Handy–Bessis bounds for the well x⁸ + 2x⁷ − 8x⁵

A particle on the whole line has H = ½p² + V, with V = x⁸ + 2x⁷ − 8x⁵ and ħ = m = 1. Bound the lowest level, E₀.

Bounds, including derived ones, are rounded outwards (lower ones down, upper ones up). Widths come from the printed numbers.

The lowest state has no node, so μₜ = ∫xᵗψ dx are the moments of a positive measure. For a test function h, (H − E)h = R with
  R = −0.5h″ + (x⁸ + 2x⁷ − 8x⁵ − E)h.
At E = E₀, ∫Rψ dx = 0. Taking h = xᵗ gives
  μₜ₊₈ + 2μₜ₊₇ − 8μₜ₊₅ − Eμₜ − 0.5t(t − 1)μₜ₋₂ = 0
With μ₀ = 1, in terms of E, μ₁, μ₂, μ₃, μ₅, μ₆ and μ₇,
  μ₈ = E + 8μ₅ − 2μ₇
  μ₉ = −2E + Eμ₁ − 16μ₅ + 8μ₆ + 4μ₇
  μ₁₀ = 1 + 4E − 2Eμ₁ + Eμ₂ + 32μ₅ − 16μ₆
  μ₁₁ = −2 + 3μ₁ + 4Eμ₁ − 2Eμ₂ + Eμ₃ + 32μ₆ − 16μ₇

Their Hankel matrix must be positive. For instance,
  μ₆μ₈ − μ₇² = Eμ₆ + 8μ₅μ₆ − 2μ₆μ₇ − μ₇² ≥ 0
  μ₈μ₁₀ − μ₉² = E + 2E²μ₁ + E²μ₂ + 8μ₅ + 16Eμ₆ − 2μ₇ + 8Eμ₇ − E²μ₁² + 16Eμ₁μ₅ − 16Eμ₁μ₆ − 4Eμ₁μ₇ + 8Eμ₂μ₅ − 2Eμ₂μ₇ + 128μ₅μ₆ + 64μ₅μ₇ − 64μ₆² − 32μ₆μ₇ − 16μ₇² ≥ 0
Where that fails, some h has R > 0, which the integral above forbids at E₀. At E = −7,
  h = x⁴ − 5x³ + 8.6x² − 6.1x + 1.89
  h″ = 12x² − 30x + 17.2
  R = x¹² − 3x¹¹ − 1.4x¹⁰ + 3.1x⁹ + 29.69x⁸ − 65.02x⁷ + 48.8x⁶ − 15.12x⁵ + 7x⁴ − 35x³ + 54.2x² − 27.7x + 4.63
R is positive, with minimum 0.019 at x ≈ 1.28. As h > 0 too, the local energy E + R/h exceeds E, and E₀ > −7 (Barta).
At E = 2,
  h = x⁶ − 2x⁵ − 10x⁴ + 16x³ + 40x² − 30x − 50
  h″ = 30x⁴ − 40x³ − 120x² + 96x + 80
  R = x¹⁴ − 14x¹² − 12x¹¹ + 88x¹⁰ + 130x⁹ − 238x⁸ − 420x⁷ + 238x⁶ + 404x⁵ + 5x⁴ − 12x³ − 20x² + 12x + 60
R is positive, with minimum 10 at x ≈ 1.56. Here h changes sign at x ≈ −1.09 and 1.60. Kept only where h < 0, so that hR < 0, the test function is a trial state of energy below E, so E₀ < 2.
The table has the best bounds found as more moments are used, each with an exactly checked h. Diagonalization guides the search for E. The interval's width is relative to the first excitation energy, E₁ − E₀ ≈ 4.29.

moments up to | matrix size | E₀ | width | seconds
x⁸ | 5 | ≥ −9.1 | — | 0.02
x¹⁰ | 6 | ≥ −9.1 | — | 0.03
x¹² | 7 | ≥ −6.7 | — | 0.03
x¹⁴ | 8 | [−5.0, 0.9] | 1.4 | 0.05
x¹⁶ | 9 | [−4.6, 0.3] | 1.1 | 0.06
x²⁰ | 11 | [−3.7, −2.3] | 0.33 | 0.07
x²⁴ | 13 | [−3.26, −2.89] | 0.086 | 0.09
x²⁸ | 15 | [−3.089, −2.99] | 0.023 | 0.1
x³² | 17 | [−3.072, −3.051] | 0.0049 | 0.2
x⁴⁰ | 21 | [−3.0582, −3.05718] | 2.4×10⁻⁴ | 0.3

Any positive factor may multiply both the measure and the test function, which changes the recursion. With moments up to x²⁴, and factors scaled to the diagonalized state's size:

factor | E₀ | width
exp(−0.1x²) | [−3.24, −2.87] | 0.086
exp(−0.2x²) | [−3.21, −2.85] | 0.084
exp(−0.5x²) | [−3.16, −2.81] | 0.082
exp(−0.03x⁴) | [−3.21, −2.89] | 0.075
exp(−0.07x⁴) | [−3.15, −2.91] | 0.056
exp(−0.2x⁴) | [−3.089, −2.98] | 0.025

With the factor exp(−0.2x⁴),
  R = −0.5h″ + 0.8x³h′ + (x⁸ + 2x⁷ − 0.32x⁶ − 8x⁵ + 1.2x² − E)h
  μₜ₊₈ + 2μₜ₊₇ − 0.32μₜ₊₆ − 8μₜ₊₅ + 0.4(2t + 3)μₜ₊₂ − Eμₜ − 0.5t(t − 1)μₜ₋₂ = 0
At E = −4,
  h = x⁸ − 3x⁷ + x⁶ + 2x⁵ + x⁴ − 2.5x³ + 2.4x² − 1.2x + 0.9
  h′ = 8x⁷ − 21x⁶ + 6x⁵ + 10x⁴ + 4x³ − 7.5x² + 4.8x − 1.2
  h″ = 56x⁶ − 126x⁵ + 30x⁴ + 40x³ + 12x² − 15x + 4.8
  R = x¹⁶ − x¹⁵ − 5.32x¹⁴ − 3.04x¹³ + 28.68x¹² − 9.14x¹¹ − 11.32x¹⁰ − 24x⁹ + 27.732x⁸ − 18.616x⁷ − 10.288x⁶ + 54.8x⁵ − 4.28x⁴ − 32.4x³ + 4.68x² + 2.7x + 1.2
R is positive, with minimum 0.062 at x ≈ 1.30. Also h > 0, so E₀ > −4.

moments up to | E₀ with this factor | width | seconds
x⁸ | ≥ −8.6 | — | 0.02
x¹⁰ | [−6.4, 3.0] | 2.2 | 0.04
x¹² | [−6.3, 0.5] | 1.6 | 0.05
x¹⁴ | [−5.1, −1.1] | 0.93 | 0.05
x¹⁶ | [−3.8, −1.2] | 0.61 | 0.06
x²⁰ | [−3.39, −2.88] | 0.12 | 0.08
x²⁴ | [−3.089, −2.98] | 0.025 | 0.1
x²⁸ | [−3.072, −3.051] | 0.0049 | 0.2
x³² | [−3.0584, −3.0547] | 8.6×10⁻⁴ | 0.2
x⁴⁰ | [−3.057496, −3.05739] | 2.5×10⁻⁵ | 0.4

E₀ is concave in the coefficient of x⁸ in V, with slope ⟨x⁸⟩. The same method gives E₀ ≥ −3.11046 at 0.99 and E₀ ≥ −3.00545 at 1.01. The chords to E₀ ≤ −3.05739 at 1 put ⟨x⁸⟩ in [5.19, 5.31], and diagonalization gives 5.25.

Let E* be the lowest level for V = x⁸ + 2x⁷ − 4x⁵. With test functions exp(−0.2x⁴) h,
  R = −0.5h″ + 0.8x³h′ + (x⁸ + 2x⁷ − 0.32x⁶ − 4x⁵ + 1.2x² − E)h
  μₜ₊₈ + 2μₜ₊₇ − 0.32μₜ₊₆ − 4μₜ₊₅ + 0.4(2t + 3)μₜ₊₂ − Eμₜ − 0.5t(t − 1)μₜ₋₂ = 0
  μ₈ = E − 1.2μ₂ + 4μ₅ + 0.32μ₆ − 2μ₇
  μ₉ = −2E + Eμ₁ + 2.4μ₂ − 2μ₃ − 8μ₅ + 3.36μ₆ + 4.32μ₇
  μ₁₀ = (625 + 2700E − 1250Eμ₁ − 3240μ₂ + 625Eμ₂ + 2500μ₃ − 1750μ₄ + 10800μ₅ − 4136μ₆ − 3300μ₇)/625
At E = −0.5,
  h = 1
  h′ = 0
  h″ = 0
  R = x⁸ + 2x⁷ − 0.32x⁶ − 4x⁵ + 1.2x² + 0.5
R is positive, with minimum 0.31 at x ≈ 0.937. Also h > 0, so E* > −0.5.
At E = 0.8,
  h = x⁶ + x⁵ − 5x⁴ + 2x³ + 20x² − 8x − 29
  h′ = 6x⁵ + 5x⁴ − 20x³ + 6x² + 40x − 8
  h″ = 30x⁴ + 20x³ − 60x² + 12x + 40
  R = x¹⁴ + 3x¹³ − 3.32x¹² − 12.32x¹¹ + 21.6x¹⁰ + 51.36x⁹ − 53.4x⁸ − 130.24x⁷ + 18.48x⁶ + 122.4x⁵ + 45x⁴ − 27.6x³ − 20.8x² + 0.4x + 3.2
R is positive, with minimum 0.38 at x ≈ 0.449. Here h changes sign at x ≈ −1.54 and 1.43, so E* < 0.8.
Moments up to x⁴⁰ put E* in [0.5830096, 0.5830129], and E* − E₀ in [3.640399, 3.640509].